From DQG towards DQG+T1+T2, one inequality at a time: the bromomethyl anion (H₂CBr⁻) with C–H at 1.9 Å, (6e, 6o)

The model geometry is Cs, with these bond lengths in Å: C–Br 2.11; each C–H 1.12. Angles: H1–C–H2 100°, H1–C–Br 96°. From there C–H1 and C–H2 are set to 1.9 Å, the pieces moving rigidly. H is the Coulomb Hamiltonian of 6 electrons in the 6 natural orbitals of a ¹A′ CASSCF/cc-pVDZ solution, with 19 inner orbitals (14 a′, 5 a″) kept full. This finite model is defined by its integrals in double precision, and its lower bounds say nothing about the continuum.

Orbitals (Cs labels; main atomic weights):
1 (a′): σ(C–Br); Br 4p 65%, C 2p 32%
2 (a″): σ(C–H); H 1s 59%, C 2p 40%
3 (a′): σ(C–H); H 1s 54%, C 2p 44%
4 (a′): σ*(C–H); C 2p 54%, H 1s 41%
5 (a″): σ*(C–H); C 2p 58%, H 1s 40%
6 (a′): σ*(C–Br); C 2p 62%, Br 4p 28%

The determinant Φ with occupations |222000⟩ lies at −2611.1380 hartree. E is H's lowest singlet eigenvalue, in millihartree (mEh) from there, and −E will be called the correlation energy. Starting from the DQG lower bound, how much does each short violated inequality of type T1 or T2 buy?

Energy bounds are rounded outwards (lower ones down, upper ones up). The gaps and percentages that follow come from the printed numbers.

⟨H⟩ is linear in the one- and two-electron density matrices (the moments), so its minimum under conditions that every state obeys is a lower bound, here certified in interval arithmetic. The minimizing moments are called the optimum. With annihilators a, occupations n = a†a and their total N, ⟨B†B⟩ ≥ 0 for any linear combination B of monomials aa (D), a†a† (Q) or a†a (G). For aaa (T1) or a†aa (T2), the three-electron terms cancel in ⟨B†B + BB†⟩ ≥ 0. The moments are spin-invariant, and obey the sum rules ⟨X(N − 6)⟩ = ⟨XS_z⟩ = 0 for X = 1 or a†a.

Full CI (95 ¹A′ functions) gives a state Ψ with the leading weights |222000⟩ 0.823, |211110⟩ 0.067, |220200⟩ 0.031, |202020⟩ 0.026, |022002⟩ 0.016, |202200⟩ 0.0099 and occupations 1.953, 1.841, 1.832, 0.169, 0.158, 0.047. Ψ proves E ≤ −123.284 and is numerically exact, so a lower bound's gap to that is its own slack. DQG gives E ≥ −129.00, a gap of 4.6% of the correlation energy, and DQG+T1+T2 gives E ≥ −123.933 (0.53%, in 0.4 s). Each step below finds a few monomials that expose a violation in the last optimum, imposes the condition on all their combinations (a small block of its matrix), and minimizes again. Progress is given as a share of the way from DQG to DQG+T1+T2. Moments are uncertified, and those of the DQG optimum include the occupations 1.946, 1.834, 1.822, 0.178, 0.165, 0.054.

Step 1. The optimum violates T1 on orbitals 2 [σ(C–H)] and 4, 5 [σ*(C–H)]. Take B₁ = a₄↓a₄↑a₂↑ and B₂ = a₅↓a₅↑a₂↑ (braces are anticommutators).
rounded mean of | Ψ | DQG
{B₁†, B₁} = n₂↑n₄↑n₄↓ + (1−n₂↑)(1−n₄↑)(1−n₄↓) = 1 − n₂↑ − n₄↑ − n₄↓ + n₂↑n₄↑ + n₂↑n₄↓ + n₄↑n₄↓ | 0.061 | 0.073
{B₂†, B₂} = n₂↑n₅↑n₅↓ + (1−n₂↑)(1−n₅↑)(1−n₅↓) | 0.020 | 0.012
{B₁†, B₂} = [n₂↑ + (1−n₂↑)]a†₄↑a†₄↓a₅↓a₅↑ = a†₄↑a†₄↓a₅↓a₅↑ | 0.034 | 0.041
In the last column the cross term's size exceeds the Cauchy–Schwarz limit √(0.073×0.012) = 0.030. For B = B₁ − 2B₂, ⟨B†B + BB†⟩ = 0.073 + 4×0.012 − 4×0.041 = −0.043, against 0.005 in Ψ. Then E ≥ −128.67, up by 0.33, and 6.5% of the way.

Step 2. The optimum violates T2 on orbitals 2, 3 [σ(C–H)] and 4, 5 [σ*(C–H)]. Take B₁ = a†₂↓a₅↑a₃↑ and B₂ = a†₃↓a₄↑a₃↑.
rounded mean of | Ψ | after step 1
{B₁†, B₁} = (1−n₂↓)n₃↑n₅↑ + n₂↓(1−n₃↑)(1−n₅↑) = n₂↓ − n₂↓n₃↑ − n₂↓n₅↑ + n₃↑n₅↑ | 0.061 | 0.074
{B₂†, B₂} = n₃↑(1−n₃↓)n₄↑ + (1−n₃↑)n₃↓(1−n₄↑) | 0.034 | 0.021
{B₁†, B₂} = −[n₃↑ + (1−n₃↑)]a†₃↓a†₅↑a₄↑a₂↓ = −a†₃↓a†₅↑a₄↑a₂↓ | −0.044 | −0.049
In the last column the cross term's size exceeds the Cauchy–Schwarz limit √(0.074×0.021) = 0.039. For B = B₁ + 2B₂, ⟨B†B + BB†⟩ = 0.074 + 4×0.021 − 4×0.049 = −0.038, against 0.021 in Ψ. Then E ≥ −128.36, up by 0.31, and 13% of the way.

Step 3. The optimum violates T2 on orbitals 2, 3 [σ(C–H)] and 4, 5 [σ*(C–H)]. Take B₁ = a†₅↓a₄↑a₂↑ and B₂ = a†₅↓a₅↑a₃↑.
rounded mean of | Ψ | after step 2
{B₁†, B₁} = n₂↑n₄↑(1−n₅↓) + (1−n₂↑)(1−n₄↑)n₅↓ = n₅↓ + n₂↑n₄↑ − n₂↑n₅↓ − n₄↑n₅↓ | 0.0610 | 0.0734
{B₂†, B₂} = n₃↑n₅↑(1−n₅↓) + (1−n₃↑)(1−n₅↑)n₅↓ | 0.0373 | 0.0332
{B₁†, B₂} = [(1−n₅↓) + n₅↓]a†₂↑a†₄↑a₅↑a₃↑ = a†₂↑a†₄↑a₅↑a₃↑ | 0.0470 | 0.0530
In the last column the cross term's size exceeds the Cauchy–Schwarz limit √(0.0734×0.0332) = 0.0494. For B = 2B₁ − 3B₂, ⟨B†B + BB†⟩ = 4×0.0734 + 9×0.0332 − 12×0.0530 = −0.0436, against 0.0157 in Ψ. Then E ≥ −128.24, up by 0.12, and 15% of the way.

Step 4. The optimum violates T2 on orbitals 1 [σ(C–Br)], 2 [σ(C–H)], 5 [σ*(C–H)] and 6 [σ*(C–Br)]. Take B₁ = a†₅↓a₆↑a₂↑ and B₂ = a†₆↓a₆↑a₁↑.
rounded mean of | Ψ | after step 3
{B₁†, B₁} = n₂↑(1−n₅↓)n₆↑ + (1−n₂↑)n₅↓(1−n₆↑) = n₅↓ − n₂↑n₅↓ + n₂↑n₆↑ − n₅↓n₆↑ | 0.0678 | 0.0688
{B₂†, B₂} = n₁↑n₆↑(1−n₆↓) + (1−n₁↑)(1−n₆↑)n₆↓ | 0.0015 | 0.0000
{B₁†, B₂} = −[n₆↑ + (1−n₆↑)]a†₂↑a†₆↓a₅↓a₁↑ = −a†₂↑a†₆↓a₅↓a₁↑ | −0.0081 | −0.0135
In the last column B₂ has a mean square of about zero, which by Cauchy–Schwarz leaves no room for such a cross term. For B = B₁ + 4B₂, ⟨B†B + BB†⟩ = 0.0688 + 16×0.0000 − 8×0.0135 = −0.0392, against 0.0270 in Ψ. Then E ≥ −127.98, up by 0.26, and 20% of the way.

Step 5. The optimum violates T2 on orbitals 1 [σ(C–Br)], 3 [σ(C–H)], 4 [σ*(C–H)] and 6 [σ*(C–Br)]. Take B₁ = a†₄↓a₆↓a₆↑ and B₂ = a†₃↑a₆↑a₁↑.
rounded mean of | Ψ | after step 4
{B₁†, B₁} = (1−n₄↓)n₆↑n₆↓ + n₄↓(1−n₆↑)(1−n₆↓) = n₄↓ − n₄↓n₆↑ − n₄↓n₆↓ + n₆↑n₆↓ | 0.0978 | 0.1009
{B₂†, B₂} = n₁↑(1−n₃↑)n₆↑ + (1−n₁↑)n₃↑(1−n₆↑) | 0.0013 | −0.0008
{B₁†, B₂} = −[n₆↑ + (1−n₆↑)]a†₃↑a†₆↓a₄↓a₁↑ = −a†₃↑a†₆↓a₄↓a₁↑ | 0.0084 | 0.0145
The last column's −0.0008 for B₂ is already impossible, and the cross term makes it worse. For B = B₁ − 5B₂, ⟨B†B + BB†⟩ = 0.1009 − 25×0.0008 − 10×0.0145 = −0.0641, against 0.0463 in Ψ. Then E ≥ −127.90, up by 0.08, and 22% of the way.

Step 6. The optimum violates T2 on orbitals 1 [σ(C–Br)], 3 [σ(C–H)], 4 [σ*(C–H)] and 6 [σ*(C–Br)]. Take B₁ = a†₃↓a₁↓a₁↑ and B₂ = a†₄↑a₆↑a₁↑.
rounded mean of | Ψ | after step 5
{B₁†, B₁} = n₁↑n₁↓(1−n₃↓) + (1−n₁↑)(1−n₁↓)n₃↓ = n₃↓ + n₁↑n₁↓ − n₁↑n₃↓ − n₁↓n₃↓ | 0.0970 | 0.0984
{B₂†, B₂} = n₁↑(1−n₄↑)n₆↑ + (1−n₁↑)n₄↑(1−n₆↑) | 0.0013 | −0.0001
{B₁†, B₂} = [n₁↑ + (1−n₁↑)]a†₁↓a†₄↑a₆↑a₃↓ = a†₁↓a†₄↑a₆↑a₃↓ | −0.0084 | −0.0143
The last column's −0.0001 for B₂ is already impossible, and the cross term makes it worse. For B = B₁ + 5B₂, ⟨B†B + BB†⟩ = 0.0984 − 25×0.0001 − 10×0.0143 = −0.0471, against 0.0455 in Ψ. Then E ≥ −127.85, up by 0.05, and 23% of the way.

Step 7. The optimum violates T1 on orbitals 1 [σ(C–Br)], 4 [σ*(C–H)] and 6 [σ*(C–Br)]. Take B₁ = a₄↓a₄↑a₁↑ and B₂ = a₆↓a₆↑a₁↑.
rounded mean of | Ψ | after step 6
{B₁†, B₁} = n₁↑n₄↑n₄↓ + (1−n₁↑)(1−n₄↑)(1−n₄↓) = 1 − n₁↑ − n₄↑ − n₄↓ + n₁↑n₄↑ + n₁↑n₄↓ + n₄↑n₄↓ | 0.0655 | 0.0692
{B₂†, B₂} = n₁↑n₆↑n₆↓ + (1−n₁↑)(1−n₆↑)(1−n₆↓) | 0.0002 | −0.0005
{B₁†, B₂} = [n₁↑ + (1−n₁↑)]a†₄↑a†₄↓a₆↓a₆↑ = a†₄↑a†₄↓a₆↓a₆↑ | 0.0020 | 0.0107
The last column's −0.0005 for B₂ is already impossible, and the cross term makes it worse. For B = B₁ − 4B₂, ⟨B†B + BB†⟩ = 0.0692 − 16×0.0005 − 8×0.0107 = −0.0244, against 0.0527 in Ψ. Then E ≥ −127.61, up by 0.24, and 27% of the way.

Step 8. The optimum violates T1 on orbitals 2, 3 [σ(C–H)] and 5 [σ*(C–H)]. Take B₁ = a₅↑a₃↓a₃↑ and B₂ = a₅↑a₂↓a₂↑.
rounded mean of | Ψ | after step 7
{B₁†, B₁} = n₃↑n₃↓n₅↑ + (1−n₃↑)(1−n₃↓)(1−n₅↑) = 1 − n₃↑ − n₃↓ − n₅↑ + n₃↑n₃↓ + n₃↑n₅↑ + n₃↓n₅↑ | 0.0605 | 0.0719
{B₂†, B₂} = n₂↑n₂↓n₅↑ + (1−n₂↑)(1−n₂↓)(1−n₅↑) | 0.0195 | 0.0184
{B₁†, B₂} = [n₅↑ + (1−n₅↑)]a†₃↑a†₃↓a₂↓a₂↑ = a†₃↑a†₃↓a₂↓a₂↑ | 0.0337 | 0.0385
In the last column the cross term's size exceeds the Cauchy–Schwarz limit √(0.0719×0.0184) = 0.0364. For B = B₁ − 2B₂, ⟨B†B + BB†⟩ = 0.0719 + 4×0.0184 − 4×0.0385 = −0.0085, against 0.0037 in Ψ. Then E ≥ −127.59, up by 0.02, and 28% of the way.

Some later steps, taken in the same way:
step | type | the block's lowest eigenvalue | E ≥ | of the way | gap over −E
10 | T1 | −0.0012 | −127.49 | 30% | 3.4%
15 | T1 | −0.0017 | −127.37 | 32% | 3.3%
20 | T1 | −0.00090 | −127.26 | 34% | 3.2%
30 | T1 | −0.00049 | −127.12 | 37% | 3.1%
40 | T2 | −0.00038 | −127.04 | 39% | 3.0%

At step 10, withdrawing the block of step 1, 2, 3, 4, 5, 6, 7 or 8 would cost 0.32, under 0.01, 0.31, 0.37, 0.04, 0.04, 0.23 or 0.03 mEh. After step 40, the whole matrices still have an eigenvalue of −0.0032 in T1 and −0.0072 in T2.